Thermal magnetization of the spin-½ Heisenberg antiferromagnet in a field on the orthogonal-dimer chain at T = 8

The infinite orthogonal-dimer chain has sites A, B, C and D in each cell (x). With a bare letter meaning cell 0, the bonds of type 1 are the translates of A–B, A–C, B–D and C–D; those of type 2 are the translates of A–D(−1) and B–C. Each site has Pauli matrices σ = (X, Y, Z), and H is the sum of σᵢ·σⱼ over bonds of type 1, (1/2) σᵢ·σⱼ over bonds of type 2 and −4 Zᵢ over sites. Bound ⟨Z₁⟩, where spin 1 is on A, in any equilibrium state at temperature T = 8 that has all of H's symmetries.

Bounds are rounded outwards (lower ones down, upper ones up), unless marked "about". Gaps come from the printed numbers.

In equilibrium no local operator a can lower the free energy, which gives the energy–entropy balance ⟨a†[H,a]⟩/T ≥ ⟨a†a⟩ ln(⟨a†a⟩/⟨aa†⟩). The right side is convex, and so at least its tangent (1 + t)⟨a†a⟩ − c⟨aa†⟩ whenever c ≥ eᵗ.

Number the nearby sites 2 = B, 3 = C, 4 = D(−1), 5 = D. Then [H, X₁] = −2iZ₁Y₂ + 2iY₁Z₂ − 2iZ₁Y₃ + 2iY₁Z₃ − iZ₁Y₄ + iY₁Z₄ − 8iY₁ and [H, Z₁] = −2iY₁X₂ + 2iX₁Y₂ − 2iY₁X₃ + 2iX₁Y₃ − iY₁X₄ + iX₁Y₄, and so on. Symmetry, with complex conjugation, reduces the averages needed below to m₁ = ⟨Z₁⟩, m₂ = ⟨Z₂⟩, m₃ = ⟨X₁X₂⟩, m₄ = ⟨Z₁Z₂⟩, m₅ = ⟨X₁X₄⟩, m₆ = ⟨Z₁Z₄⟩, m₇ = ⟨X₂X₃⟩ and m₈ = ⟨Z₂Z₃⟩. Each inequality is scaled to whole numbers.

For a lower bound:
a = X₁ + iY₁ has ⟨a†a⟩ = 2 − 2m₁, ⟨aa†⟩ = 2 + 2m₁ and ⟨a†[H,a]⟩ = −16 + 18m₁ + 8m₂ − 8m₃ − 8m₄ − 2m₅ − 2m₆, and with t = 1/8, c = 17/15 gives −119 + 406m₁ + 60m₂ − 60m₃ − 60m₄ − 15m₅ − 15m₆ ≥ 0.
The positive operator (1 − Z₃)(1 − Z₁) gives 1 − m₁ − m₂ + m₄ ≥ 0.
Added with weights 1, 56, these make −63 + 350m₁ + 4m₂ − 60m₃ − 4m₄ − 15m₅ − 15m₆ ≥ 0. As no m exceeds 1 in size, m₁ ≥ −1/10.

For an upper bound:
a = X₂ + iY₂ has ⟨a†a⟩ = 2 − 2m₂, ⟨aa†⟩ = 2 + 2m₂ and ⟨a†[H,a]⟩ = −16 + 8m₁ + 18m₂ − 8m₃ − 8m₄ − 2m₇ − 2m₈, and with t = 0, c = 1 gives −8 + 4m₁ + 25m₂ − 4m₃ − 4m₄ − m₇ − m₈ ≥ 0.
a = X₁ − iY₁ has ⟨a†a⟩ = 2 + 2m₁, ⟨aa†⟩ = 2 − 2m₁ and ⟨a†[H,a]⟩ = 16 + 14m₁ − 8m₂ − 8m₃ − 8m₄ − 2m₅ − 2m₆, and with t = 3/2, c = 9/2 gives 24 − 49m₁ − 4m₂ − 4m₃ − 4m₄ − m₅ − m₆ ≥ 0.
The positive operator (1 + X₁X₃)(1 + Y₁Y₃) gives 1 + 2m₃ − m₄ ≥ 0.
The positive operator (1 − Z₃)(1 − Z₁) gives 1 − m₁ − m₂ + m₄ ≥ 0.
The positive operator (1 − Z₄)(1 − Z₁) gives 1 − 2m₁ + m₆ ≥ 0.
Added with weights 1, 2, 6, 17, 2, these make 65 − 115m₁ − m₄ − 2m₅ − m₇ − m₈ ≥ 0. As no m exceeds 1 in size, m₁ ≤ 14/23, about 0.609.

Imposing this for every a on k connected sites, at 12 equally spaced t up to ±1.375, with stationarity and positive density matrices on k + 1 sites, is a semidefinite program. Gaps are relative to a 14-site cluster's uncertified 0.35.
k | shapes of k sites | unknown averages | m₁ ≥ | m₁ ≤ | gap | time
1 | 2 | 8 | −0.079 | 0.582 | 189% | 0.1 s
2 | 3 | 22 | 0.272 | 0.416 | 41% | 0.4 s
3 | 3 | 91 | 0.317 | 0.382 | 19% | 5 s

At k = 3, the range is [−1.000, 1.000] without the balance inequalities, [0.315, 0.565] with only the negative t, [0.254, 0.384] with only the positive t, and [0.311, 0.386] with four t up to ±1.125. Leaving out stationarity gives [0.309, 0.390]. At other temperatures, with the t spaced to suit, it is [0.112, 0.118] at T = 32, [0.200, 0.220] at T = 16, [0.407, 0.581] at T = 4 and [0.412, 0.735] at T = 2.